The second heavy-hole miniband of a GaAs/AlGaAs superlattice with three layers in 8 nm

At zero in-plane momentum, a heavy hole's envelope u(z) has H = −(d/dz) p (d/dz) + V, with p = (38.1/m) meV nm² for a relative mass m. These model layers repeat without end:

layer | material | d (nm) | V (meV) | m
1 | Al0.2Ga0.8As | 2 | 100 | 0.37
2 | GaAs | 5 | 0 | 0.35
3 | Al0.1Ga0.9As | 1 | 50 | 0.36

Enclose miniband 2 for all Bloch vectors, in meV.

All bounds are rounded outwards (lower ones down, upper ones up). Widths, gaps and percentages come from the printed bounds.

A free (Neumann) cut lets u jump, so it can only lower the levels. A hard (Dirichlet) one forces u = 0, and can only raise them. Neither leaves any dependence on the Bloch vector. Cutting all three interfaces leaves boxes with levels V + p(jπ/d)², from j = 0 if free and j = 1 if hard. Here p ≈ 103.0, 108.86, 105.83 and pπ²/d² ≈ 254.1, 42.98, 1045. Rounded outwards, the free levels start 0, 42, 50 and the hard ones 43, 172, 355.

Each level is certified by a count. A layer's solution with end values u and w gives ⟨H − E⟩ = a(u² + w²) − 2buw, where q = √(|E − V|/p), a = pq cot qd and b = pq/sin qd (hyperbolic if E < V). Adding these forms gives an exact Schur complement, a cyclic matrix in which neighbouring interfaces couple by −b (the last by +b if u is antiperiodic). So the levels below E number Σ ⌊qd/π⌋, over layers with E > V, plus that matrix's negative pivots (Wittrick–Williams).

By Floquet theory the bottom of miniband 2 is the second antiperiodic level. At E = 61.3, with p and q unrounded in the later columns:

layer | E − V | q | qd | a | b
1 | −38.7 | 0.6130 | 1.226 | 75.023 | 40.538
2 | 61.3 | 0.7504 | 3.752 | 116.757 | −142.496
3 | 11.3 | 0.3268 | 0.327 | 102.040 | 107.740

From the interface before layer 1, the diagonal is 177.063, 191.780, 218.797 and the corner entry 107.740. These rounded entries have pivots 177, 182, 0.12, of the same signs as the exact ones, so the count is 1 + 0 = 1 and the bottom is above 61.3.

The top of miniband 2 is the second periodic level. At E = 81.7:

layer | E − V | q | qd | a | b
1 | −18.3 | 0.4216 | 0.843 | 63.14 | 45.86
2 | 81.7 | 0.8663 | 4.332 | 37.75 | −101.58
3 | 31.7 | 0.5473 | 0.547 | 95.05 | 111.31

From the interface before layer 1, the diagonal is 158.19, 100.89, 132.80 and the corner entry −111.31. These rounded entries have pivots 158, 87.6, −0.37, of the same signs as the exact ones, so the count is 1 + 1 = 2 and the top is below 81.7.

Bisecting on the same count gives the levels for each choice of cut:

cut at | bottom ≥ | top ≤ | excess over the last row's width | time
every interface | 42 | 172 | 540% | –
middle of layer 1 only | 61.20 | 82.12 | 3.1% | 41 ms on average
middle of layer 2 only | 21.5 | 83.8 | 207% | –
middle of layer 3 only | 58.9 | 95.0 | 78% | –
no cut | 61.32 | 81.62 | – | 49 ms

With no cut, the bottom is also at most 61.33 and the top at least 81.61, so the width lies in [20.28, 20.30]. Miniband 1 ends in [20.90, 20.91], so the gap below lies in [40.41, 40.43]. Miniband 3 starts in [118.86, 118.87], so the gap above lies in [37.24, 37.26].